Effective mass along ∇z from the ground state's density, in an orthorhombic lattice with space group Pbcm

In the infinite continuum, H = −∇² + (∇²√ρ)/√ρ has ground state √ρ, where

ρ = 1 − 0.35 C₁ + 0.25 C₂ + 0.4 C₃
C₁ = cos x
C₂ = sin x sin y
C₃ = sin x cos y sin z

The coordinates are the phases of the reciprocal basis vectors, in which ∇² = ∂x² + 1.5∂y² + 2∂z². For small k along ∇z the lowest band is φ|k|². Bound φ = m/m*, which is also a mean-field condensate's superfluid fraction at this density.

Bounds are rounded outwards (lower ones down, upper ones up). Percentages come from the printed numbers.

For periodic u, the state √ρ exp(iκ(z + u)) has energy κ²J, where J = ⟨ρ|∇(z + u)|²⟩ is a mean over the cell. The best u is exact to order κ², so φ = min J/2. Subdividing the cell proves 0.41 ≤ ρ ≤ 1.59, so φ ≥ 0.41. By Cauchy–Schwarz, any conserved current also gives a lower bound. A uniform one gives φ ≥ 1/⟨1/ρ⟩ ≥ 0.89, and straight streamlines (Leggett) the mean of each line's harmonic mean, φ ≥ 0.97. At fixed z, ρ averages to 1, so no u(z) improves on φ ≤ 1.

Any u has a residual r = ∇·ρ∇(z + u), and correcting it would lower J by exactly ⟨r (−∇·ρ∇)⁻¹ r⟩. Replacing ρ there by its extremes puts the minimum between J − R/0.41 and J − R/1.59, where R = ⟨r (−∇²)⁻¹ r⟩. These eight waves are needed, with −∇²f = tf:

wave | t | mean square
f₁ = sin x cos y cos z | 4.5 | 1/8
f₂ = sin 2x cos y cos z | 7.5 | 1/8
f₃ = sin 2y cos z | 8 | 1/4
f₄ = sin 2z | 8 | 1/2
f₅ = cos 2x sin 2y cos z | 12 | 1/8
f₆ = cos 2x sin 2z | 12 | 1/4
f₇ = cos 2y sin 2z | 14 | 1/4
f₈ = cos 2x cos 2y sin 2z | 18 | 1/8

∇z·∇C₁ = 0, ∇z·∇C₂ = 0 and ∇z·∇C₃ = 2 f₁. So u = 0 has r = 0.8 f₁ and R = 0.8²×(1/8)/4.5 ≈ 0.01778, giving 0.9783 ≤ φ ≤ 0.9945. Next vary u in f₁.

−∇·(C₁∇f₁) = (11/4) f₂
−∇·(C₂∇f₁) = (5/4) f₃ − (7/4) f₅
−∇·(C₃∇f₁) = (1/2) f₄ − (3/4) f₆ + (7/8) f₇ − (9/8) f₈

With coefficient c₁, J = 2 − 0.2 c₁ + 0.5625 c₁². Near its minimum, u = 0.18 f₁ has J ≈ 1.982225 and
r = −0.01 f₁ + 0.17325 f₂ − 0.05625 f₃ − 0.036 f₄ + 0.07875 f₅ + 0.054 f₆ − 0.063 f₇ + 0.081 f₈.
Then R ≈ 0.000925 (its largest parts being 54% from f₂, 11% from f₃ and 8.8% from f₄), so 0.98998 ≤ φ ≤ 0.99083. The best u has the symmetry of ∇z·∇ρ, and all such waves up to a cutoff give:

symmetrized waves in u | J/2 ≤ | φ ≥ | φ ≤ | width/(1 − φ) | time
1 with t ≤ 4.5 | 0.99112 | 0.99001 | 0.99083 | 8.7% | 0.5 ms
4 with t ≤ 8 | 0.99077 | 0.99039 | 0.99068 | 3.1% | 0.4 ms
9 with t ≤ 12 | 0.99070 | 0.99050 | 0.99065 | 1.6% | 5 ms
20 with t ≤ 19.5 | 0.990617 | 0.990592 | 0.990610 | 0.19% | 0.9 ms
48 with t ≤ 33 | 0.99060498 | 0.99060369 | 0.99060465 | 0.010% | 1 ms
107 with t ≤ 56.5 | 0.99060437 | 0.99060433 | 0.99060436 | 0.00032% | 6 ms

So 1.00948475 ≤ m*/m ≤ 1.00948479. Second order in ρ − 1 gives 1 − 0.01778/2, which is provably too high, by about 5.4% of 1 − φ. Along ∇x, φ lies in [0.92394, 0.92395], so that direction is heavier. Along ∇y, φ lies in [0.98304, 0.98305], so that direction is heavier.

Changing the modulation gives:

ρ | second order | certified φ
1 − 0.175 C₁ + 0.125 C₂ + 0.2 C₃ | 0.99778 | [0.99774, 0.99775]
1 + 0.25 C₂ + 0.4 C₃ | 0.99111 | [0.99089, 0.99090]
1 − 0.35 C₁ + 0.4 C₃ | 0.99111 | [0.99070, 0.99071]
1 − 0.35 C₁ + 0.25 C₂ | 1 | 1